Twelve quantum particles joined as a ring of twelve: bounds from springs

Twelve distinguishable particles of mass 1, except that number 12 has mass 10, move in the one-dimensional continuum at zero total momentum. They are bonded along 1–2, 1–12, 2–3, 3–4, 4–5, 5–6, 6–7, 7–8, 8–9, 9–10, 10–11, 11–12, and H = Σpᵢ²/2mᵢ + Σ_bonds v(r), with ħ = 1. Bound the ground-state energy E for v = √r and v = r.

Bounds are rounded outwards (lower ones down, upper ones up), and the constants in their formulas in the safe direction. Percentages come from the printed numbers.

If the kinetic energy is at least Σap², with each p conjugate to its bond, then E is at least the sum of the lowest levels e(a) of ap² + v. The naive split divides each particle's 1/2m equally among its bonds. Any springs kr²/2 on the bonds give a split that wastes nothing: if their ground state has ⟨r²⟩ = (1/2)D on a bond, then a = kD²/2 and p = Σₗ⟨rₗ·r⟩pₗ/⟨r²⟩ (optimized Hall–Post). In the tables D, a and e are rounded down in turn, and sums count each bond of a row. For k = 1 the normal modes' z = ω² solve (z − 1)(z − 2)(z − 3)(z² − 4z + 1)(5z⁶ − 61z⁵ + 281z⁴ − 604z³ + 602z² − 235z + 21) = 0, and are 0.124, 0.268, 0.645, 1, 1.53, 2, 2.54, 3, 3.42, 3.73, 3.93, so Σω = ΣD ≈ 14.4.
bonds | naive a | D | a
1–2, 10–11 | 1/4 + 1/4 = 1/2 | 1.24255 | 0.77196
1–12, 11–12 | 1/4 + 1/40 = 11/40 | 0.91069 | 0.41467
2–3, 9–10 | 1/4 + 1/4 = 1/2 | 1.25984 | 0.79359
3–4, 8–9 | 1/4 + 1/4 = 1/2 | 1.26395 | 0.79878
4–5, 7–8 | 1/4 + 1/4 = 1/2 | 1.26539 | 0.80060
5–6, 6–7 | 1/4 + 1/4 = 1/2 | 1.26590 | 0.80125

For v = √r, scaling gives e(a) ≥ 1.05961 a^(1/5). The best springs obey k ∝ 1/D^(3/4), solved by iteration (0.1 s) and rounded.
bond | naive e | e at k = 1 | tuned k | D | a | e
1–2 (×2) | 0.922 | 1.00615 | 0.72 | 1.44260 | 0.74919 | 1.00014
1–12 (×2) | 0.818 | 0.88855 | 1 | 0.93569 | 0.43775 | 0.89823
2–3 (×2) | 0.922 | 1.01173 | 0.7 | 1.49986 | 0.78735 | 1.01013
3–4 (×2) | 0.922 | 1.01305 | 0.7 | 1.50861 | 0.79656 | 1.01248
4–5 (×2) | 0.922 | 1.01351 | 0.7 | 1.51113 | 0.79922 | 1.01316
5–6 (×2) | 0.922 | 1.01367 | 0.7 | 1.51197 | 0.80011 | 1.01338
Summing over bonds gives E ≥ 10.856 (naive), 11.89332 (k = 1) and 11.89504 (tuned k). Parabolas α + 0.821 kr²/2 that touch v lie above it, so envelope theory gives Σα + (1/2)Σω ≤ 8.418 + 6.197 × √0.821, and E ≤ 14.034. A Gaussian with variances sD has ⟨H⟩ ≤ 1.5492/s + 10.709 s^(1/4), so E ≤ 11.999 at s = 0.646. Write it as exp(−ρ²/4s). Any function of this hyperradius ρ sees at most −0.56335∇² + 5.9829 √ρ in 11 dimensions, the operator that reproduces those terms, so E ≤ 11.982.
Thus 11.89504 ≤ E ≤ 11.982. Relative to the best upper bound, the three splits fall short by 9.4%, 0.74% and 0.73%, and the envelope misses by 17%. Tuning the springs closes 2% of the gap left at k = 1.

For v = r, scaling gives e(a) ≥ 1.01879 a^(1/3). The best springs obey k ∝ 1/√D, solved by iteration (0.1 s) and rounded.
bond | naive e | e at k = 1 | tuned k | D | a | e
1–2 (×2) | 0.808 | 0.93457 | 0.83 | 1.35250 | 0.75914 | 0.92937
1–12 (×2) | 0.662 | 0.75971 | 1 | 0.92536 | 0.42814 | 0.76785
2–3 (×2) | 0.808 | 0.94322 | 0.82 | 1.38907 | 0.79110 | 0.94224
3–4 (×2) | 0.808 | 0.94527 | 0.81 | 1.40258 | 0.79672 | 0.94446
4–5 (×2) | 0.808 | 0.94599 | 0.81 | 1.40511 | 0.79960 | 0.94560
5–6 (×2) | 0.808 | 0.94625 | 0.81 | 1.40586 | 0.80045 | 0.94593
Summing over bonds gives E ≥ 9.404 (naive), 10.95002 (k = 1) and 10.95090 (tuned k). Parabolas α + 1.67 kr²/2 that touch v lie above it, so envelope theory gives Σα + (1/2)Σω ≤ 4.269 + 6.600 × √1.67, and E ≤ 12.799. A Gaussian with variances sD has ⟨H⟩ ≤ 1.6500/s + 10.946 √s, so E ≤ 11.010 at s = 0.45. Functions of its hyperradius see at most −0.60000∇² + 3.3762 ρ in 11 dimensions, so E ≤ 10.999.
Thus 10.95090 ≤ E ≤ 10.999. Relative to the best upper bound, the three splits fall short by 15%, 0.45% and 0.44%, and the envelope misses by 16%. Tuning the springs closes 2% of the gap left at k = 1.